Sums of squares for a spin-½ chain with XYY, YYX, YIY, XZ and ZX terms

Each site n ∈ ℤ has a spin ½, with Pauli matrices Xₙ, Yₙ, Zₙ, and

H = Σₙ [−XₙYₙ₊₁Yₙ₊₂ − YₙYₙ₊₁Xₙ₊₂ − 0.5 YₙYₙ₊₂ − 0.75 (XₙZₙ₊₁ + ZₙXₙ₊₁)].

Bound the ground-state energy per site, e, by writing H as a constant plus squares.

Bounds are rounded outwards (lower ones down, upper ones up), but values after ≈ are rounded to the nearest. Gaps come from the printed numbers.

Term by term, e ≥ −4. Anticommuting terms do better, with a term shared among its translates where that helps: (−0.5X₁Y₂Y₃ − 0.75X₁Z₂ − 0.5X₂Y₃Y₄)² = 1.0625 and (−0.5Y₁Y₂X₃ − 0.75Z₂X₃ − 0.5Y₃Y₄X₅ − 0.5Y₃Y₅)² = 1.3125, so e ≥ −√1.0625 − √1.3125 ≥ −2.177.

A square A†A has a nonnegative mean, and a Pauli string's lies in [−1, 1]. Write ≃ for equality once summed over translates.
A = 12 − 7Z₂X₃ − 2Z₃X₄ − 3Y₃Y₅ − 7Y₁Y₂X₃ − 5Y₃Y₄X₅ has A†A = 280 − 168Z₂X₃ − 48Z₃X₄ − 72Y₃Y₅ − 168Y₁Y₂X₃ + 20X₃Z₄X₅ − 120Y₃Y₄X₅ ≃ 280 − 216Z₁X₂ − 72Y₁Y₃ + 20X₁Z₂X₃ − 288Y₁Y₂X₃.
B = 12 − 2X₂Z₃ − 7X₃Z₄ − 3Y₁Y₃ − 5X₁Y₂Y₃ − 7X₃Y₄Y₅ has B†B = 280 − 48X₂Z₃ − 168X₃Z₄ − 72Y₁Y₃ − 120X₁Y₂Y₃ + 20X₁Z₂X₃ − 168X₃Y₄Y₅ ≃ 280 − 216X₁Z₂ − 72Y₁Y₃ − 288X₁Y₂Y₃ + 20X₁Z₂X₃.
The summand of H is then ≃ (1/288) A†A + (1/288) B†B − 35/18 − (5/36) X₁Z₂X₃, so e ≥ −35/18 − 5/36 = −25/12 ≈ −2.0833.

Matrix-product states of bond dimension χ give e ≤ −1.779 (χ = 2), −1.799 (χ = 4) and −1.802 (χ = 8 to 32). From its unrounded means, the best has ⟨A†A⟩ = 33.7 and ⟨B†B⟩ = 33.7. With their weights these contribute 0.117 + 0.117 = 0.234 to its excess of about 0.281 over −25/12, and the leftover strings the rest. The best product state found has −1.223, which puts the correlation energy at about 0.579. Gaps to −1.802 below are fractions of that.

A semidefinite program finds the best squares built from all strings, of limited length, in a window of sites, with leftover terms of H bounded by their size:

most factors | most sites spanned | window | strings | e ≥ | gap | time
1 | 1 | 4 | 13 | −4 | 380% | 0.02 s
1 | 1 | 12 | 37 | −4 | 380% | 0.03 s
2 | 2 | 4 | 40 | −2.030 | 39% | 0.04 s
2 | 2 | 10 | 112 | −1.968 | 29% | 0.5 s
2 | 3 | 6 | 100 | −1.869 | 12% | 0.3 s
3 | 3 | 4 | 112 | −1.960 | 27% | 0.2 s
3 | 3 | 6 | 208 | −1.85101 | 8.5% | 3 s
2 | 3 | 10 | 184 | −1.847 | 7.8% | 3 s

So −1.847 ≤ e ≤ −1.802. The lower bound comes from the row (2, 3, 10), by a separate certificate that is not printed. The row (2, 3, 6) falls from −1.869 to −1.899 when the squares may not use Yₙ anywhere, −1.884 without XₙYₙ₊₁, −1.884 without YₙXₙ₊₁, −1.884 without Xₙ, −1.882 without XₙXₙ₊₂, −1.881 without XₙXₙ₊₁, −1.880 without ZₙYₙ₊₁ and −1.880 without YₙZₙ₊₁. Other strings, which it uses no more than these, were not tested.

uncertified mean | best row's optimum | trial state
XₙYₙ₊₁Yₙ₊₂ | 0.503 | 0.458
YₙYₙ₊₁Xₙ₊₂ | 0.503 | 0.458
YₙYₙ₊₂ | 0.221 | 0.176
XₙZₙ₊₁ | 0.486 | 0.533
ZₙXₙ₊₁ | 0.486 | 0.533
XₙZₙ₊₁Xₙ₊₂ | 0.604 | 0.665